Random springs in a harmonic stacked honeycomb lattice: the zero-point energy

Atoms of mass 1 on the infinite stacked honeycomb lattice (honeycomb layers directly above one another) have one displacement x each. A site has 3 in-plane bonds and 2 interlayer bonds. A bond costs ½K(x_i − x_j)², with K = 1 (in-plane) and 2 (interlayer). Independently, with probability 2/3, each in-plane bond has its stiffness multiplied by 9.
Bound the quantum ground-state energy per atom, e, with ħ = 1.

Bounds and ranges, including those in percent, are rounded outwards (lower ends down, upper ends up). Gaps and other percentages come from the printed bounds.

Let ξ = 1 or 9 be the factor on an in-plane bond's stiffness, so that ξ_k = ⟨ξᵏ⟩ = 19/3, 163/3, 1459/3, 13123/3. With D the force-constant matrix in mass-weighted coordinates, e = ½ tr √D per atom. This is 1.27657 to 1.27665 if every ξ = 1, and 2.67167 to 2.67183 if every ξ = 9. It is jointly concave in the ξ's and, as a trace norm, jointly convex in their square roots. By Jensen's inequality, the uniform crystal with ξ = 19/3 gives e ≤ 2.309, and that with ξ = 49/9 = ⟨√ξ⟩² gives e ≥ 2.173. Raising one ξ lowers D^(−1/2), and with it the slope of e in any other, so e is also concave in the probability. Two pure domains thus give e ≥ 1/3 × 1.27657 + 2/3 × 2.67167 ≥ 2.206.

At most μ₀ = 1 mode per atom can have ω > 0. The moments μ_k = tr Dᵏ per atom are sums over closed walks on the springs. Staying on one has the weight K(1/m_i + 1/m_j), and stepping to another at the same atom ±K/m. Using one in-plane bond j times brings a factor ξ_j:
μ₁ = 4 + 3ξ₁ = 23
μ₂ = 24 + 24ξ₁ + 6ξ₂ + 6ξ₁² = 2228/3
μ₃ = 160 + 216ξ₁ + 72ξ₂ + 72ξ₁² + 12ξ₃ + 36ξ₁ξ₂ + 6ξ₁³ = 252686/9
μ₄ = 1120 + 1920ξ₁ + 768ξ₂ + 960ξ₁² + 192ξ₃ + 576ξ₁ξ₂ + 96ξ₁³ + 24ξ₄ + 96ξ₁ξ₃ + 54ξ₂² + 84ξ₁²ξ₂ = 1152642

Now 2e sums ω over the modes, and μ_k sums ω²ᵏ. By Hölder's inequality, e ≤ ½√(μ₀μ₁) ≤ 2.3980 and e ≥ ½√(μ₁³/μ₂) ≥ 2.0237. Polynomials that are nonnegative for ω ≥ 0 and have no odd power beyond ω, summed over the modes, do better:
(ω − 3)²(ω − 6)²(ω² + 18ω + 99) = ω⁶ − 108ω⁴ + 6075ω² − 26244ω + 32076 ≥ 0, so 52488e ≤ 32076μ₀ + 6075μ₁ − 108μ₂ + μ₃, or e ≤ 2.2800.
ω(ω − 4)²(ω − 7)²(149ω³ + 3278ω² + 25589ω + 74536) = 149ω⁸ − 20154ω⁶ + 987029ω⁴ − 25852400ω² + 58436224ω ≥ 0, so 116872448e ≥ 25852400μ₁ − 987029μ₂ + 20154μ₃ − 149μ₄, or e ≥ 2.1876.

Such polynomials with n double roots need the moments up to μ_2n, and the best roots are Gauss nodes. The moments are exact, from an expansion in the fluctuations of ξ with the listed number of terms.
n | μ_2n/μ_(2n−1) | terms | e ≥ | e ≤ | gap/upper bound | seconds from n − 1 to n
2 | 41.1 | 95 | 2.195 | 2.276 | 3.6% | 0.002
3 | 44.7 | 665 | 2.2364 | 2.2623 | 1.1% | 0.004
4 | 46.8 | 4451 | 2.2484 | 2.2592 | 0.48% | 0.01
5 | 48.1 | 29193 | 2.2528 | 2.2581 | 0.23% | 0.09
6 | 49.2 | 189068 | 2.25475 | 2.25761 | 0.13% | 0.8
7 | 49.9 | 1214572 | 2.25569 | 2.25740 | 0.076% | 7
In all, 2.25569 ≤ e ≤ 2.25740.

The random mixture lies 2.21% to 2.31% above two pure domains. At other probabilities, with n = 6:
probability | μ₁ | μ₂ | e ≥ | e ≤ | excess over domains
0.1 | 9.4 | 140.64 | 1.4328 | 1.4372 | 1.1% to 1.5%
0.25 | 13 | 276 | 1.6640 | 1.6686 | 2.3% to 2.7%
0.5 | 19 | 540 | 2.0280 | 2.0316 | 2.7% to 3.0%
0.75 | 25 | 852 | 2.36331 | 2.36585 | 1.7% to 1.9%
0.9 | 28.6 | 1062.24 | 2.55079 | 2.55286 | 0.72% to 0.82%